Is there a complete gap above band 5 of a hexagonal lattice with plane group p3m1?

An atom in the infinite continuum has H = −∇² + V with

V = [cos(2x − y) + cos(x − 2y) + cos(x + y)] − 0.4 [sin(3x − 2y) − sin(3x − y) + sin(2x − 3y) − sin(2x + y) − sin(x − 3y) + sin(x + 2y)].

The coordinates are the phases bᵢ·r of the cell's reciprocal basis, so ∇² = ∂x² + ∂x∂y + ∂y², with energies in units of ħ²b₁²/2m. Reciprocal vectors G = (h, j) have integer entries, and |G|² = h² + hj + j². Bound Δ = min E₆(k) − max E₅(k), over the whole Brillouin zone of the primitive cell.

Bounds are rounded outwards (lower ones down, upper ones up), and squared distances are rounded up. Percentages and bounds on Δ come from the printed numbers, unless marked “before rounding” or “by slope”.

Term by term V ≥ −(1×3 + 0.4×6) = −5.4, and subdividing the cell proves V ≥ v = −1.89. Treated as separate oscillators (uncertified), the wells give no gap above band 5, to the digits shown.

well at (in units of π) | per primitive cell | V | curvatures κ | quanta √(2κ) | lowest level
(0.59, 0.30) | 3 | −1.88 | 2.01, 7.61 | 2.00, 3.90 | 1.07
(0.13, 0.88) | 6 | −1.80 | 1.03, 7.71 | 1.44, 3.93 | 0.89
(4/3, 2/3) | 1 | 0.92 | 2.77, 2.77 | 2.35, 2.35 | 3.27

Symmetry and time reversal leave 1/12 of the zone, a triangle with corners Γ = (0, 0), M = (1/2, 0) and K = (1/3, 1/3), where |k|² ≤ 1/3. Plane waves up to a cutoff give upper bounds. On the rest H(k) ≥ d(G) = (|G| − |k|max)² − 1.89. If every d exceeds 1.5, subtracting Σ V|G⟩⟨G|V/(d − 1.5) over them (Schur) gives a lower matrix, whose levels below 1.5 are lower bounds at every k. Where a coarse search puts the edges, the two matrices give:

G² up to | waves | least d | E₅ at M | E₆ at K
3 | 13 | (√4 − 0.577)² − 1.89 ≈ 0.1 | ≤ 1.0222, no lower bound | ≤ 1.2439, no lower bound
4 | 19 | (√7 − 0.577)² − 1.89 ≈ 2.4 | [0.3880, 1.0005] | [0.8021, 1.0626]
13 | 55 | (√16 − 0.577)² − 1.89 ≈ 9.8 | [0.8894, 0.8980] | [0.9849, 0.9889]
27 | 97 | (√28 − 0.577)² − 1.89 ≈ 20.3 | [0.89225, 0.89241] | [0.985968, 0.986062]
49 | 187 | (√52 − 0.577)² − 1.89 ≈ 42.1 | [0.8922888, 0.8922890] | [0.9859868, 0.9859870]

With 187 waves, the symmetry points and corners show that Δ ≤ 0.986 − 0.8922 = 0.0938:

k | levels for V = 0 | lower bands, roughly | E₅ | E₆
Γ | 0, 1 (×6) | −0.413, 0.273, 0.273, 0.328 | [0.3281, 0.3282] | [1.1987, 1.1988]
M | 1/4 (×2), 3/4 (×2), 7/4 (×4) | −0.217, −0.190, 0.062, 0.498 | [0.8922, 0.8923] | [1.1413, 1.1414]
K | 1/3 (×3), 4/3 (×3) | −0.160, −0.130, −0.126, 0.731 | [0.8069, 0.8070] | [0.9859, 0.9860]

In between, use that H(k) − |k|² is affine in k. Cut the domain into six cells and freeze the five lowest states of each centre. Their top Ritz value is at least E₅ and convex in k, so the corners prove E₅ ≤ 0.9521:

corners | top Ritz value there
Γ, (1/4, 0), (1/6, 1/6) | 0.3902, 0.5993, 0.6082
(1/6, 1/6), (1/3, 1/12), K | 0.6119, 0.7811, 0.9009
(1/4, 0), (1/3, 1/12), (1/6, 1/6) | 0.6078, 0.7642, 0.6001
(1/4, 0), (3/8, 0), (1/3, 1/12) | 0.5980, 0.7712, 0.7680
(1/3, 1/12), M, K | 0.8003, 0.9521, 0.8843
(3/8, 0), M, (1/3, 1/12) | 0.7743, 0.9415, 0.7706

For E₆, cut the domain afresh, and in each cell add to the lower matrix a large multiple of the projector on the centre's five lowest states. That has rank five, so the least eigenvalue μ is still at most E₆. For any point c, μ − |k − c|² is concave in k, so its least value at the corners bounds the whole cell. With rounded entries this gives E₆ ≥ 0.9340:

corners | μ there | c | squared distance to c | least difference
Γ, M, (1/6, 1/6) | 1.0865, 1.0494, 1.3660 | (0.29, 0) | 0.0841, 0.0441, 0.0225 | 1.0024
(1/6, 1/6), (1/3, 1/12), (1/4, 1/4) | 1.3742, 1.2659, 1.1514 | (1/4, 1/4) | 0.0209, 0.0209, 0 | 1.1514
(1/4, 1/4), (1/3, 1/12), (1/3, 5/24) | 1.1521, 1.2665, 1.0897 | (1/3, 5/24) | 0.0053, 0.0157, 0 | 1.0897
(1/4, 1/4), (1/3, 5/24), K | 1.1424, 1.0908, 0.9360 | K | 0.0209, 0.0157, 0 | 0.9360
(1/3, 1/12), (5/12, 1/6), K | 1.2335, 1.0566, 0.9340 | K | 0.0625, 0.0209, 0 | 0.9340
(1/3, 1/12), M, (5/12, 1/6) | 1.2357, 1.1211, 1.0571 | (5/12, 1/6) | 0.0209, 0.0209, 0 | 1.0571

Conversely, E₅ ≥ 0.89228885 at M and E₆ ≤ 0.98598696 at K, so Δ ≤ 0.09369811. The slack is the distance to that, as a share of its size. Now bisect the worst cell repeatedly, each half keeping its parent's bound if that is better. Here the corner values and distances aren't rounded. For comparison, the last column uses only that √(E + 1.89) has slope at most 1 in k, with at least as many cells.

cells | max E₅ ≤ | min E₆ ≥ | Δ ≥ | slack | time | Δ ≥, by slope
1 + 1 | 0.9995 | 0.8521 | −0.1474 | 257% | 62 ms | −1.7271
6 + 6 | 0.9521 | 0.9340 | −0.0181 | 119% | 0.5 s | −0.6362
24 + 24 | 0.8932 | 0.9857 | 0.0925 | 1.3% | 1.9 s | −0.1363
100 + 100 | 0.89228900 | 0.98598685 | 0.09369785 | 0.00028% | 7.9 s | 0.0363

So 0.09369785 ≤ Δ ≤ 0.09369811, and the gap is complete. Before rounding, the cutoff's uncertainty in the two levels behind the upper bound makes up nearly all of this interval. Discarding the cells whose bounds rule them out puts the maximum within 0.00057 of M and the minimum within 0.00015 of K, up to symmetry, so the gap is indirect.

The same proof at other depths gives:

V scaled by | max E₅ | min E₆ | Δ
0.25 | [1.5627, 1.5629] | [1.1944, 1.1945] | [−0.3685, −0.3682]
0.5 | [1.3547, 1.3549] | [1.2620, 1.2625] | [−0.0929, −0.0922]
0.75 | [1.1302, 1.1304] | [1.1469, 1.1471] | [0.0165, 0.0169]
1 | [0.89228885, 0.89228900] | [0.98598685, 0.98598696] | [0.09369785, 0.09369811]

The gap opens between 0.5 and 0.75 times this depth.